A conformal image of the disc, of degree 9

The region is the image of |z| < 1 under f = z + z²/8 − z³/24 − z⁶/24 − z⁸/64 + z⁹/36. Bound the lowest eigenvalue λ of the continuum −∇² with a hard wall.

Bounds are rounded outwards (lower ones down, upper ones up). Gaps and percentages come from the printed bounds.

Here f′ = 1 + z/4 − z²/8 − z⁵/4 − z⁷/8 + z⁸/4, and 1/4 + 1/8 + 1/4 + 1/8 + 1/4 ≤ 1, so Re f′ > 0 and f is one-to-one. Pulled back to the disc, with z = r exp(iθ), the problem is −∇²ψ = λ|f′|²ψ. The area is π(1 + 1/32 + 1/192 + 1/96 + 1/512 + 1/144) ≤ 1.05578π, so with j = 2.4048255…, Faber–Krahn gives λ ≥ j²/1.05578 ≥ 5.477. The trial state 1 − r² gives λ ≤ 1/(1/6 + 1/384 + 1/3840 + 1/5376 + 1/46080 + 1/15840) ≤ 5.890. The torsion function solves −∇²w₁ = |f′|² term by term:

source | term of w₁ | ∫source×w₁/π
1 | (1 − r²)/4 | 0.1285296
r²/16 | (1 − r⁴)/256 | 0.0026900
r⁴/64 | (1 − r⁶)/2304 | 0.0003373
r¹⁰/16 | (1 − r¹²)/2304 | 0.0003875
r¹⁴/64 | (1 − r¹⁶)/16384 | 0.0000566
r¹⁶/16 | (1 − r¹⁸)/5184 | 0.0001814
r/2 × cos θ | (r − r³)/16 × cos θ | 0.0024197
−r³/16 × cos θ | −(r − r⁵)/384 × cos θ | −0.0001503
−r¹⁵/16 × cos θ | −(r − r¹⁷)/4608 × cos θ | −0.0000197
−r²/4 × cos 2θ | −(r² − r⁴)/48 × cos 2θ | 0.0002080
r¹²/16 × cos 2θ | (r² − r¹⁴)/3072 × cos 2θ | −0.0000085
r⁷/16 × cos 3θ | (r³ − r⁹)/1152 × cos 3θ | 0
−r¹³/8 × cos 3θ | −(r³ − r¹⁵)/1728 × cos 3θ | 0.0000001
−r⁶/8 × cos 4θ | −(r⁴ − r⁸)/384 × cos 4θ | 0.0000068
−r⁵/2 × cos 5θ | −(r⁵ − r⁷)/48 × cos 5θ | 0.0001195
r⁹/32 × cos 5θ | (r⁵ − r¹¹)/3072 × cos 5θ | −0.0000043
−r⁸/16 × cos 6θ | −(r⁶ − r¹⁰)/1024 × cos 6θ | 0.0000014
−r¹⁰/16 × cos 6θ | −(r⁶ − r¹²)/1728 × cos 6θ | 0.0000011
−r⁷/4 × cos 7θ | −(r⁷ − r⁹)/128 × cos 7θ | 0.0000081
r⁹/8 × cos 7θ | (r⁷ − r¹¹)/576 × cos 7θ | −0.0000032
r⁸/2 × cos 8θ | (r⁸ − r¹⁰)/72 × cos 8θ | 0.0000386

The last column adds up to m₁ ≤ 0.13480. The disc with the same torsional rigidity πm₁ has a lower level (Kohler-Jobin), so λ ≥ j²/√(8m₁) ≥ 5.5690. Iterate −∇²wₙ₊₁ = |f′|²wₙ exactly, with mₙ = ∫|f′|²wₙ/π and m₀ = area/π. Then wₙ has the energy m₂ₙ₋₁/m₂ₙ, an upper bound, and the variance m₂ₙ₋₂/m₂ₙ − (m₂ₙ₋₁/m₂ₙ)². From below, Payne–Rayner's (∫ψ)² ≥ (4π/λ)∫ψ² gives λ²ⁿ⁺¹ ≥ 4/m₂ₙ, and Temple can use λ₂ ≥ 10.9, twice Faber–Krahn's bound (Krahn–Szegő).

n | m₂ₙ₋₁ | m₂ₙ | variance | Payne–Rayner | Temple | upper | Temple's gap/upper | time so far
1 | 0.13479958 | 0.023139324 | 11.69 | 5.5706 | 3.521 | 5.8256 | 40% | 9 ms
2 | 0.0041015402 | 0.00073083112 | 0.17 | 5.5930 | 5.580 | 5.613 | 0.59% | 60 ms
3 | 0.00013034744 | 2.3252372×10⁻⁵ | 0.0057 | 5.5968 | 5.6046 | 5.60577 | 0.021% | 0.2 s

The best mixtures of the first two, three and four iterates put λ in [5.591, 5.607], [5.605479, 5.605524] and [5.605520, 5.605521]. Against the last upper bound, Faber–Krahn is 2.3% too low, and Kohler-Jobin 0.65%.